Weighted clusters for the spin-1/2 Heisenberg model in a field on a bond-depleted pyrochlore lattice, J = (0.3, 0.5, 1, 1), h = 1.5

Spins 1/2 sit on an infinite pyrochlore lattice with 1/3 of its bonds removed. Its 3D cell has eight sites (A1 to A4, B1 to B4), and A4(0,0,1) is A4 shifted by (0,0,1) cells. Each cell's 16 bonds form four symmetry classes:
class 1, J₁ = 0.3: A1–A2, A1–A3, A2–A4(0,0,1), A3–A4 (making chains)
class 2, J₂ = 0.5: A1–B2, A2–B1, A3–B3, A4–B4(0,0,−1) (making dimers)
class 3, J₃ = 1: A1–B4(0,1,0), A2–B3(−1,0,1), A3–B1(1,0,0), A4–B2(0,−1,0) (making dimers)
class 4, J₄ = 1: A1–B1, A2–B4, A3–B2, A4–B3 (making dimers)
H = Σ J Sᵢ·Sⱼ − h Σ Sᶻᵢ counts each bond once, with h = 1.5 and ħ = 1. Bound the ground-state energy per site, e.

Bounds are rounded outwards (lower ones down, upper ones up), and the levels in the term-by-term sum down; a tiny safety margin can shift even round values. Unless stated otherwise, gaps and percentages come from the printed numbers.

Let c₁, c₂, c₃, c₄ be the means of ⟨S·S⟩ over each class and m(A), m(B) those of ⟨Sᶻ⟩ over each letter's sites. Then e = 0.15 c₁ + 0.25 c₂ + 0.5 c₃ + 0.5 c₄ − 0.75 m(A) − 0.75 m(B). Let each bond take the field (15/31)|J| from an A site and 0.6 |J| from a B site. One bond splits by its total Sᶻ, with levels −0.225, 0.075, −87/1240, 273/1240 in class 1; −0.125 ± √(0.25² + (9/310)²), −181/1240, 491/1240 in class 2; −0.25 ± √(0.5² + (9/155)²), −181/620, 491/620 in classes 3 and 4. Term by term, e ≥ −(1/2) × 0.225 − (1/2) × 0.3767 − 0.7534 > −1.0543.

Any state bounds e from above. These repeat a unit along the given cell vectors, perhaps with commuting or disjoint gates on top, so that interval arithmetic can evaluate them on the infinite lattice.
optimized unit | repeated by | e ≤
eight unentangled spins | (1,0,0) (0,1,0) (0,0,1) | −0.5 + 10⁻⁶
eight spins with 16 commuting gates exp(−iθSᶻSᶻ), one a bond, in local axes | (1,0,0) (0,1,0) (0,0,1) | −0.5624
one 16-site cluster | (1,0,0) (0,1,0) (0,0,2) | −0.5760
one 16-site cluster joined by four 4-site gates | (1,0,0) (0,1,1) (0,1,−1) | −0.5841

For Anderson's cluster bound, spread one cell's total couplings, 1.2 for c₁, 2 for c₂, 4 for c₃, 4 for c₄, −6 for m(A) and −6 for m(B), over the matching terms in a cluster, to make an operator W. Averaged over its symmetry copies, ⟨W⟩ = 8e in the ground state, so e ≥ λ/8 for its lowest eigenvalue λ. The weights can be tuned, and other terms added with weights that cancel over equivalent places, since neither changes that average. These are six of 49 clusters tried with tuned weights, each the best trade-off of bound and simplicity in its size range, except V, picked as a weaker contrast:
I, B1 with its three neighbours and two further sites: B1, A1, A2, A3(−1,0,0), A1(−1,0,0), B2(−1,0,0)
II, B1 with its three neighbours and four further sites: B1, A1, A2, A3(−1,0,0), A1(−1,0,0), B2(−1,0,0), B4(0,1,0), B3(−1,0,0)
III, B1 with its three neighbours and six further sites: B1, A1, A2, A3(−1,0,0), A1(−1,0,0), B2(−1,0,0), A3, B2, B4(0,1,0), B3(−1,0,0)
IV, a class-4 bond with its five neighbours and five further sites: A1, B1, A2, A3, B2, B4(0,1,0), A3(−1,0,0), B2(−1,0,0), A1(−1,0,0), A2(0,1,0), A4(0,1,1), B3(−1,0,0)
V, a triangle with its seven neighbours and two further sites: A1, A2, B1, A3, B2, B4, A4(0,0,1), B4(0,1,0), A3(−1,0,0), B3(−1,0,1), A2(0,1,0), A4(0,1,1)
VI, a class-4 bond with its five neighbours and six further sites: A1, B1, A2, A3, B2, B4(0,1,0), A3(−1,0,0), B2(−1,0,0), A1(−1,0,0), A2(0,1,0), A4(0,1,1), B3(−1,0,0), A4(−1,0,0)

The table has certified lower bounds on e, with the number of free weights in brackets. The gap is from a row's best bound to the best trial state's energy, relative to that energy's magnitude, 0.5841.
cluster | sites | bonds by class | equal weights | tuned weights | added pair terms | added three-site terms | gap | seconds
I | 6 | 2+2+1+2 | −0.8374 | −0.6355 (7) | −0.6316 (13) | −0.6311 (17) | 8.0% | 0.3
II | 8 | 2+3+2+2 | −0.8590 | −0.6215 (11) | −0.6201 (25) | −0.6195 (41) | 6.1% | 0.8
III | 10 | 3+4+2+3 | −0.8386 | −0.6186 (16) | −0.6133 (42) | −0.6122 (86) | 4.8% | 10
IV | 12 | 4+5+2+4 | −0.8599 | −0.6135 (21) | −0.6095 (69) | not run | 4.3% | 11
V | 12 | 4+4+3+4 | −0.7645 | −0.6171 (21) | −0.6107 (65) | not run | 4.6% | 13
VI | 13 | 5+5+2+5 | −0.8520 | −0.6130 (24) | not run | not run | 4.9% | 7
On IV, tuned weights close 89% of the gap from −0.8599 and added pair terms 1.5%.

Number the sites of II from 1 to 8. Each row's terms share its weight evenly.
for | terms | equal weight | mean in a ground state of that W | tuned weight
c₁ | 2–3 | 0.6 | −0.148 | 0.915
c₁ | 4–5 | 0.6 | −0.133 | 0.285
c₂ | 1–3 | 2/3 | 0.162 | 1.456
c₂ | 4–8 | 2/3 | −0.186 | 0.334
c₂ | 5–6 | 2/3 | 0.164 | 0.21
c₃ | 1–4 | 2 | −0.374 | 2.967
c₃ | 2–7 | 2 | −0.548 | 1.033
c₄ | 1–2 | 2 | −0.409 | 2.692
c₄ | 4–6 | 2 | −0.567 | 1.308
m(A) | 2 | −1.5 | −0.195 | −2.429
m(A) | 3 | −1.5 | 0.496 | −0.57
m(A) | 4 | −1.5 | −0.202 | −2.874
m(A) | 5 | −1.5 | 0.499 | −0.127
m(B) | 1 | −1.5 | 0.304 | −4.288
m(B) | 6 | −1.5 | 0.298 | −0.842
m(B) | 7 | −1.5 | 0.310 | −0.732
m(B) | 8 | −1.5 | 0.490 | −0.138
Equal weights let m(A) be −0.202 on site 4 but 0.499 on the equivalent site 5. Tuning gives these two terms the weights −2.9 and −0.13, and both means become 0.180 in a mixture of the tuned W's lowest states. For total Sᶻ = −1, 0, 1, 2, 3, W's lowest levels are −4.7346, −4.9125, −4.9718, −4.9716, −4.8876, and no other sector goes below the least of them. With these rounded weights, interval Cholesky factorization proves W ≥ −4.9718, so e ≥ −0.6215.

That optimum still tells apart operators that the lattice makes equivalent. Added terms equalize the sets (a), (b) and (c) in turn, each the best of up to four tried, using four of the 14 further free weights.
set | added terms | mean just before its turn | weight
(a) | Sᶻ₁Sᶻ₃ | −0.029 | −0.319
(a) | Sᶻ₄Sᶻ₈ | −0.016 | 0.488
(a) | Sᶻ₅Sᶻ₆ | −0.037 | −0.169
(b) | SˣSˣ + SʸSʸ on 1–6 | 0.161 | 0.367
(b) | SˣSˣ + SʸSʸ on 1–7 | 0.146 | −0.367
(c) | Sᶻ₂Sᶻ₃ | −0.013 | −0.256
(c) | Sᶻ₄Sᶻ₅ | 0.003 | 0.256
The 17 earlier weights are now 0.919, 0.281, 1.561, 0.223, 0.216, 3.301, 0.699, 2.46, 1.54, −1.903, −0.476, −3.477, −0.144, −4.373, −0.884, −0.516, −0.227. With this rounding, W ≥ −4.9642, so e ≥ −0.6206, a gain of 0.0009. With unrounded weights, the three steps bring 42%, 31% and 27% of the gain. The table's −0.6201 comes from a separate certificate, with all 25 free weights tuned to seven decimals.

The best lower bound is the table's entry for IV with added pair terms, whose certificate isn't printed. So −0.6095 ≤ e ≤ −0.5841, which is 0.0841 to 0.1095 below the unentangled state's −0.5. Diagonalizing 16 sites with periods (1,1,0) (1,−1,0) (0,0,1) gives an uncertified −0.5959.
uncertified mean | optimum of cluster IV | best trial state | difference × coefficient in e
c₁ | 0.0416 | 0.1287 | 0.0131
c₂ | −0.1182 | −0.0828 | 0.0089
c₃ | −0.3161 | −0.2865 | 0.0148
c₄ | −0.3048 | −0.2867 | 0.0091
m(A) | 0.1681 | 0.1898 | −0.0163
m(B) | 0.1995 | 0.2051 | −0.0042
The last column adds up to 0.0254, which is cluster IV's gap.

Retuning cluster IV, without added terms, at other values of h gives these bounds, beside some of its uncertified means:
h | e ≥ | m(A) | m(B)
0 | −0.4822 | 0.00 | 0.00
0.5 | −0.4952 | 0.07 | 0.03
1 | −0.5371 | 0.12 | 0.12
2 | −0.7284 | 0.27 | 0.29
2.5 | −0.9001 | 0.45 | 0.45
3.5 | −1.4001 | 0.50 | 0.50
Used as a trial state at another h, the original ground state has energy e + (−0.5 m(A) − 0.5 m(B))(h − 1.5), which can't be below that row's bound. Since e ≤ −0.5841, h = 2 gives 0.5 m(A) + 0.5 m(B) ≤ (−0.7284 + 0.5841)/(−0.5) ≤ 0.289 and h = 1 gives 0.5 m(A) + 0.5 m(B) ≥ (−0.5371 + 0.5841)/0.5 ≥ 0.094.